A ground-state bootstrap for a spin-½ chain with XZ, ZX, X and Z terms

Each site n ∈ ℤ has a spin ½, with Pauli matrices Xₙ, Yₙ, Zₙ, and

H = Σₙ [XₙZₙ₊₁ + ZₙXₙ₊₁ − Xₙ + 1.5 Zₙ].

Without a trial state, bound ⟨XₙZₙ₊₁⟩ and the energy per site, e, in every translation-invariant ground state.

Bounds are rounded outwards (lower ones down, upper ones up). Widths and percentages come from the printed bounds.

A ground state is stationary and no local operator A can lower its energy, so ⟨[H, A]⟩ = 0 and ⟨A†[H, A]⟩ ≥ 0. Here

[H, Xₙ] = 2i(1.5Yₙ + Xₙ₋₁Yₙ + YₙXₙ₊₁),
[H, Yₙ] = 2i(−1.5Xₙ − Zₙ − Xₙ₋₁Xₙ + Zₙ₋₁Zₙ − XₙXₙ₊₁ + ZₙZₙ₊₁),
[H, Zₙ] = 2i(Yₙ − Zₙ₋₁Yₙ − YₙZₙ₊₁).

A semidefinite program over locally translation-invariant density matrices on three spins gives only ⟨XₙZₙ₊₁⟩ ≥ −0.708. Each line adds one equation, or the real part of one inequality, rescaled and with its strings translated to the origin. It was picked for its gain and brevity, from up to 12 violated ones tried at that step. Its value at the previous optimum and the program's new bound follow.
- A = Y₁Z₂: ⟨2Z₁ − 3X₁Z₂ + 2Y₁Y₂ − 2Z₁Z₂ − 2X₁X₂Z₃ − 2Y₁Y₂Z₃ + 2Z₁Z₂Z₃⟩ = 0 (was 2.12), and now ⟨XₙZₙ₊₁⟩ ≥ −0.671.
- A = Y₁X₂ + 2iZ₁X₂ + Z₁Y₂: ⟨12X₁ − 17Z₁ + 16X₁Z₂ + 4Y₁Y₂ − 28Z₁X₂ + 4X₁X₃ + 4Z₁Z₃ + 8X₁Z₂X₃ − 8Z₁X₂Z₃⟩ ≥ 20 (was −34.99), and now ⟨XₙZₙ₊₁⟩ ≥ −0.611.
- A = X₁Y₂: ⟨2X₁ + 3X₁X₂ + 2X₁Z₂ − 3Y₁Y₂ + 2X₁X₂X₃ − 2X₁Y₂Y₃ − 2X₁Z₂Z₃⟩ = 0 (was −1.73), and now ⟨XₙZₙ₊₁⟩ ≥ −0.595.
- A = 2Z₁X₂ − 2iZ₁Y₂ + Z₁Z₂: ⟨9X₁ − 6Z₁ − 4X₁X₂ + 2X₁Z₂ − 22Z₁X₂ + 4Z₁Z₂ + 4Z₁X₂X₃ − 8Z₁X₂Z₃⟩ ≥ 16 (was 14.65), and now ⟨XₙZₙ₊₁⟩ ≥ −0.591.

Starting afresh from ⟨XₙZₙ₊₁⟩ ≤ 0.708:
- A = X₁Z₂ − iY₁Z₂: ⟨X₁ − 3Z₁ − 5X₁Z₂ + Z₁X₂ − 2Z₁X₂Z₃⟩ ≥ 3 (was −3.54), and now ⟨XₙZₙ₊₁⟩ ≤ 0.001.
- A = 2Y₂ + 2iZ₂ − iZ₁Z₂: ⟨7X₁ + 7Z₁ − 7X₁Z₂ − 2Y₁Y₂ − 9Z₁X₂ − 2Z₁Z₃ + 2Z₁X₂Z₃⟩ ≥ 6 (was −9.00), and now ⟨XₙZₙ₊₁⟩ ≤ −0.132.
- A = X₁ − iY₁: ⟨X₁ + Z₁ + X₁Z₂ + Z₁X₂⟩ ≤ −1 (was 0.24), and now ⟨XₙZₙ₊₁⟩ ≤ −0.322.
- A = 2X₁Z₂ − 2iY₁Z₂ + Z₁Z₂: ⟨9X₁ − 6Z₁ − 4X₁X₂ − 22X₁Z₂ + 2Z₁X₂ + 4Z₁Z₂ + 4X₁X₂Z₃ − 8Z₁X₂Z₃⟩ ≥ 16 (was 12.17), and now ⟨XₙZₙ₊₁⟩ ≤ −0.432.

Starting afresh from e ≤ 1.829:
- A = X₁X₂ − 2iY₁X₂ − 2Y₁Y₂: ⟨4X₁ + 39Z₁ + 6X₁Z₂ + 22Z₁X₂ + 18Z₁Z₂ + 4X₁Z₃ + 4Z₁X₃ + 8X₁Z₂Z₃ + 8Z₁X₂Z₃ + 4Z₁Z₂X₃⟩ ≤ −18 (was 70.79), and now e ≤ 0.416.
- A = Y₁ + iZ₁ − iZ₁Z₂: ⟨12X₁ + 9Z₁ − 14X₁Z₂ − 4Y₁Y₂ − 10Z₁X₂ − 4Z₁Z₃ + 4Z₁X₂Z₃⟩ ≥ 8 (was −21.25), and now e ≤ −0.265.
- A = X₁ − 2X₁Z₂ + iY₁Z₂: ⟨X₁ − 3Z₁ − 6X₁Z₂ + Z₁X₂ + 3Z₁Z₂ + X₁Z₃ + 2X₁Z₂Z₃ − 2Z₁X₂Z₃⟩ ≥ 3 (was 0.19), and now e ≤ −0.679.

The state may be averaged over complex conjugation and over the Pauli strings that commute with H, which settles many equations. With the remaining ones that fit the window (for single strings A within it), and the inequalities of all A on k adjacent spins, the bounds are as follows. Widths are those of e, relative to the estimate |e| ≈ 2.86775 from the trial state below.

spins | k | equations | ⟨XₙZₙ₊₁⟩ | e | width / |e| | time
3 | 2 | 7 | −0.586 to −0.540 | −2.880 to −2.789 | 3.2% | 0.1 s
4 | 3 | 22 | −0.5751 to −0.5678 | −2.8709 to −2.8659 | 0.17% | 0.8 s
5 | 3 | 94 | −0.57119 to −0.5693 | −2.868112 to −2.86711 | 0.035% | 2 s
6 | 3 | 376 | −0.57080 to −0.57029 | −2.86791 to −2.86763 | 0.0098% | 38 s

A matrix-product state of bond dimension 16 has ⟨XₙZₙ₊₁⟩ = −0.5705 and proves e ≤ −2.86775. On five spins:

conditions | ⟨XₙZₙ₊₁⟩
equations only | −0.572 to 0.581
equations, k = 1 | −0.572 to −0.491
equations, k = 2 | −0.572 to −0.553
equations, k = 3 | −0.57119 to −0.5693
e ≤ −2.86775 only | −0.577 to −0.566
equations, k = 3, e ≤ −2.86775 | −0.57119 to −0.57045

The interval from commutators, of width 0.00189, is 5.8 times narrower than the one from the trial energy, of width 0.011. On five spins positivity alone gives e ≥ −2.868321, and commutators raise that to −2.868112, closing about 37% of its gap to −2.86775. Without a trial state, the best bounds are −0.57080 ≤ ⟨XₙZₙ₊₁⟩ ≤ −0.57029 and −2.86791 ≤ e ≤ −2.86763. They come from the first table's row for six spins. The programs' certificates are not printed.